Pairing of 22 active neutrons in the orbits above ⁹⁰Zr: quasi-spin bounds

Above a frozen core, the model keeps five levels (d5/2, s1/2, d3/2, g7/2, h11/2) at ε = 0, 1.2, 2, 2.2, 2.9 MeV, with room for Ω = 3, 1, 2, 4, 6 time-reversed pairs. All 22 neutrons are paired (seniority 0). With p_j pairs in level j, and S₊ = Σ S_j₊ creating a pair in any state,
H = 2.4 p₂ + 4 p₃ + 4.4 p₄ + 5.8 p₅ − G S₊S₋, G = 0.5 MeV.
Bound the lowest energy E in this sector.

Bounds are rounded outwards (lower ones down, upper ones up), and the terms that go into them to the safe side. Gaps come from the printed numbers, unless stated otherwise.

The levels are quasi-spins 3/2, 1/2, 1, 2, 3, with S_j₊S_j₋ = p_j(Ω_j − p_j + 1). The Fermi sea p = (3, 1, 2, 4, 1) gives E ≤ 33.8 − 0.5·(3·1 + 1·1 + 2·1 + 4·1 + 1·6) = 25.8. The total quasi-spin is ≤ 8, so its Casimir gives S₊S₋ ≤ 11·6 = 66 and E ≥ 33.8 − 0.5·66 = 0.8. The state φ that attains 66 fills each level to 11/16, and has energy (11/16)·62.8 − 33 ≤ 10.18.

Cauchy–Schwarz. Here the hole ordering S₊S₋ = S₋S₊ + 6 does better. With weights w = 0.16, 0.07, 0.17, 0.23, 0.37 of sum 1, S₋S₊ ≤ Σ S_j₋S_j₊/w_j, so H ≥ Σ f_j(p_j) − 3 with convex f_j:
f₁ = −(0.5/0.16)(p + 1)(3 − p), increments −3.13, 3.13, 9.38
f₂ = 2.4 p − (0.5/0.07)(p + 1)(1 − p), increments 9.54
f₃ = 4 p − (0.5/0.17)(p + 1)(2 − p), increments 4.00, 9.88
f₄ = 4.4 p − (0.5/0.23)(p + 1)(4 − p), increments 0.05, 4.40, 8.75, 13.10
f₅ = 5.8 p − (0.5/0.37)(p + 1)(6 − p), increments 0.39, 3.10, 5.80, 8.50, 11.21, 13.91
The 11 smallest increments end at 9.38 (next: 9.54) and give p = (3, 0, 1, 3, 4), so E ≥ 0 − 7.143 − 1.883 + 4.504 + 9.686 − 3 ≥ 2.16.

Schur complement. The state φ draws 11 of 16 places without replacement, so its energy variance is (11·5/15)·[317.04/16 − (62.8/16)²] ≤ 16.168. Orthogonal to φ the quasi-spin is ≤ 7, so S₊S₋ ≤ 10·5 and H ≥ 33.8 − 0.5·50 = 8.8. The lower root of (10.175 − E)(8.8 − E) = 16.168 gives E ≥ 5.40.

Two-level pieces. Write H as a sum of four pieces, each with one step of the spectrum and a share of G, so that E is at least the sum of their minima. With q pairs above level k, a piece is tridiagonal in q, for two quasi-spins that Perron–Frobenius makes maximal.
k | piece | quasi-spins | q | lowest ≥
1 | 2.4 q − 0.16 S₊S₋ | 3/2, 13/2 | 8 to 11 | 9.962
2 | 1.6 q − 0.13 S₊S₋ | 2, 6 | 7 to 11 | 3.930
3 | 0.4 q − 0.04 S₊S₋ | 3, 5 | 5 to 10 | −0.087
4 | 1.4 q − 0.17 S₊S₋ | 5, 3 | 1 to 6 | −6.093
Piece 1 has diagonal (11.04, 13.76, 17.12, 21.12) and off-diagonal −0.16·(√135, √160, √99). Shifted by −9.962, its pivots are 1.08, 0.592, 0.240, 0.59 > 0.
Piece 2 has diagonal (5.22, 6.82, 8.94, 11.58, 14.74) and off-diagonal −0.13·(√160, √216, √180, √88). Shifted by −3.930, its pivots are 1.29, 0.794, 0.412, 0.263, 5.2 > 0.
Piece 3 has diagonal (0.56, 0.8, 1.2, 1.76, 2.48, 3.36) and off-diagonal −0.04·(√180, √280, √288, √216, 10). Shifted by 0.087, its pivots are 0.647, 0.442, 0.273, 0.160, 0.405, 3.1 > 0.
Summing all four, E ≥ 7.71.

Barta. No off-diagonal element of H is positive, so E is at least the least local energy Hψ/ψ of any ψ > 0. With the amplitude Π x_j^p_j on each placement of the 11 pairs, Hψ/ψ = Σ 2ε_j p_j − G[11 + (Σ p_j/x_j)(Σ (Ω_j − p_j) x_j)]. For x = 1, 0.807, 0.672, 0.64, 0.527, the five lowest of the 71 fillings p and the highest are
(3, 1, 1, 0, 6): 41.2 − 0.5·(11 + 17.1125·3.232) ≥ 8.046
(3, 1, 0, 1, 6): 41.6 − 0.5·(11 + 17.18686·3.264) ≥ 8.051
(3, 1, 2, 4, 1): 33.8 − 0.5·(11 + 15.3629·2.635) ≥ 8.059
(3, 0, 0, 2, 6): 43.6 − 0.5·(11 + 17.5102·3.431) ≥ 8.061
(3, 0, 1, 1, 6): 43.2 − 0.5·(11 + 17.4358·3.399) ≥ 8.067
(1, 1, 2, 4, 3): 45.4 − 0.5·(11 + 17.158·3.581) ≥ 9.178
So E ≥ 8.046.

The projected BCS state (S₁₊ + 0.78 S₂₊ + 0.64 S₃₊ + 0.61 S₄₊ + 0.51 S₅₊)¹¹|0⟩/11! has a squared norm of about 0.347, the t¹¹ coefficient of (1 + t)³ (1 + 0.6084 t) (1 + 0.4096 t)² (1 + 0.3721 t)⁴ (1 + 0.2601 t)⁶. It has ⟨p⟩ ≈ 2.57, 0.781, 1.40, 2.71, 3.54 and, from unrounded values, Σ 2ε_j⟨p_j⟩ ≤ 39.92028 and ⟨S₊S₋⟩ ≥ 63.03355, so E ≤ 39.92028 − 0.5·63.03355 ≤ 8.4036. Barta's least and greatest local energies Hψ/ψ for a converged ψ > 0 (71 components, 20 ms) give 8.4023 ≤ E ≤ 8.4024, with ⟨p⟩ ≈ 2.57, 0.781, 1.41, 2.72, 3.52. That upper bound is a gain of 17.3976 MeV on the sea, of which this projected state misses 0.0069%.

The column G = 0.5 gives the gap from each lower bound above to 8.4024, as a share of that gain. The other two use their own gains, and retuned, unrounded bounds.
method | G = 0.125 | G = 0.5 | G = 2 | time
Casimir | 290% | 44% | 9.8% | <1 ms
Cauchy–Schwarz | 41% | 36% | 32% | 40 ms
Schur | 275% | 17% | 0.22% | <1 ms
two-level pieces | 51% | 4.0% | 0.22% | 60 ms
Barta | 31% | 2.0% | 0.14% | 30 ms